Positive kernels for the spin-1 chain with Ising couplings (2/3)^(r − 1) and a transverse field

Each site n ∈ ℤ has a spin Sₙ of length 1 (ħ = 1), and

H = Σₙ Σᵣ J(r) SˣₙSˣₙ₊ᵣ + Σₙ [−Sᶻₙ],

with J(r) = (2/3)^(r − 1) for every r ≥ 1. Bound the ground-state energy per site, e, with no cut-off on the range.

Bounds are rounded outwards (lower ones down, upper ones up), and each term of a lower bound is rounded down. Gaps and percentages come from the printed numbers.

For a block of ℓ adjacent spins with total spin T, let Q(ℓ) = (Tˣ)² ≥ 0. Summed over positions, it holds each pair at distance r < ℓ with weight 2(ℓ − r), and each (Sˣₙ)² with weight ℓ. Since J = 1, 2/3, 4/9, 8/27, 16/81, 32/243, … is convex, the numbers a(ℓ) = [J(ℓ − 1) − 2J(ℓ) + J(ℓ + 1)]/2 are positive: a(4) = 2/81, a(5) = 4/243, a(6) = 8/729, a(7) = 16/2187, …. Per site, the sum of a(ℓ)Q(ℓ) over ℓ ≥ 4 is ½G(0) (Sˣₙ)² + Σᵣ G(r) SˣₙSˣₙ₊ᵣ, where G equals J for r ≥ 3 and continues inwards along a straight line, G(2) = 16/27, G(1) = 20/27 and G(0) = 8/9. G is called a positive kernel because this operator is nonnegative.

Taking that operator out of H leaves J − G = 7/27 at r = 1 and 2/27 at r = 2, the short-range terms, and the self-energy −(4/9) (Sˣₙ)². This is the sum of the translates of

K = (7/54) (Sˣ₁Sˣ₂ + Sˣ₂Sˣ₃) + (2/27) Sˣ₁Sˣ₃ − (1/3) (Sᶻ₁ + Sᶻ₂ + Sᶻ₃) − (4/27) [(Sˣ₁)² + (Sˣ₂)² + (Sˣ₃)²],

and so at least K's lowest level per site. The sectors of K begin at −1.269304 for even parity of the number of steps down from all spins up and −1.082 for odd. So e ≥ −1.2694.

A matrix-product state of bond dimension 24, with blocks of over 49 spins bounded piecewise by Cauchy–Schwarz, gives e ≤ −1.116. It has ⟨Q(4)⟩ = 1.25, ⟨Q(5)⟩ = 1.43, ⟨Q(6)⟩ = 1.61, ⟨Q(7)⟩ = 1.79 and ⟨Q(12)⟩ = 2.68. Its Σ a(ℓ)⟨Q(ℓ)⟩ over 4 ≤ ℓ ≤ 49 is 0.12, which is 78% of the gap from −1.116 down to −1.2694.

Using only blocks with ℓ ≥ 6 gives G(0), …, G(4) ≈ 0.5267, 0.4609, 0.3951, 0.3292, 0.2634, so J − G ≈ 0.5391, 0.2716, 0.1152, 0.0329. Sharing each remaining term unevenly among its copies on five spins gives

K = 0.08 Sˣ₁Sˣ₂ + 0.18955 Sˣ₂Sˣ₃ + 0.18955 Sˣ₃Sˣ₄ + 0.08 Sˣ₄Sˣ₅ + 0.09 Sˣ₁Sˣ₃ + 0.0916 Sˣ₂Sˣ₄ + 0.09 Sˣ₃Sˣ₅ + 0.0576 Sˣ₁Sˣ₄ + 0.0576 Sˣ₂Sˣ₅ + 0.0329 Sˣ₁Sˣ₅ − 0.02 Sᶻ₁ − 0.23 Sᶻ₂ − 0.5 Sᶻ₃ − 0.23 Sᶻ₄ − 0.02 Sᶻ₅ + 0.01 (Sˣ₁)² − 0.06 (Sˣ₂)² − 0.1634 (Sˣ₃)² − 0.06 (Sˣ₄)² + 0.01 (Sˣ₅)².

The sectors of K begin at −1.1941 for even parity and −1.180 for odd. So e ≥ −1.1941 − 0.0002 (rounding of the couplings) = −1.1943.

Below, couplings that fit in a cluster are bounded by minimizing over density matrices with equal left and right marginals. The longer ones are each set to their least value, −J(r), or absorbed in a kernel that equals J at those distances. It is the straight line, or an optimized one that may hold any squares of weighted sums of 25 adjacent spins. A gap is the distance to −1.116 as a fraction of |e| ≈ 1.116.

spins | ΣJ beyond the cluster | bond by bond | gap | straight line | gap | optimized | gap | its time
3 | 1.3 | −2.563 | 130% | −1.268 | 14% | −1.233 | 10% | 0.06 s
4 | 0.89 | −2.091 | 87% | −1.225 | 9.8% | −1.200 | 7.5% | 0.1 s
5 | 0.59 | −1.769 | 59% | −1.194 | 7.0% | −1.176 | 5.4% | 2 s

Altogether −1.176 ≤ e ≤ −1.116. The lower bound comes from the table's optimized entry for five spins, by a separate certificate that is not printed. On five spins the optimized kernel leaves a gap of 0.060, 11 times smaller than the 0.653 from bounding far bonds one by one. The kernels there, and the uncertified means of SˣₙSˣₙ₊ᵣ, are:

r | J | straight-line G | optimized G | mean with the optimized G | in the trial state
0 | – | 0.53 | 0.41 | – | –
1 | 1.0 | 0.46 | 0.38 | −0.153 | −0.187
2 | 0.67 | 0.40 | 0.33 | −0.024 | −0.014
3 | 0.44 | 0.33 | 0.29 | −0.024 | −0.011
4 | 0.30 | 0.26 | 0.25 | −0.153 | −0.003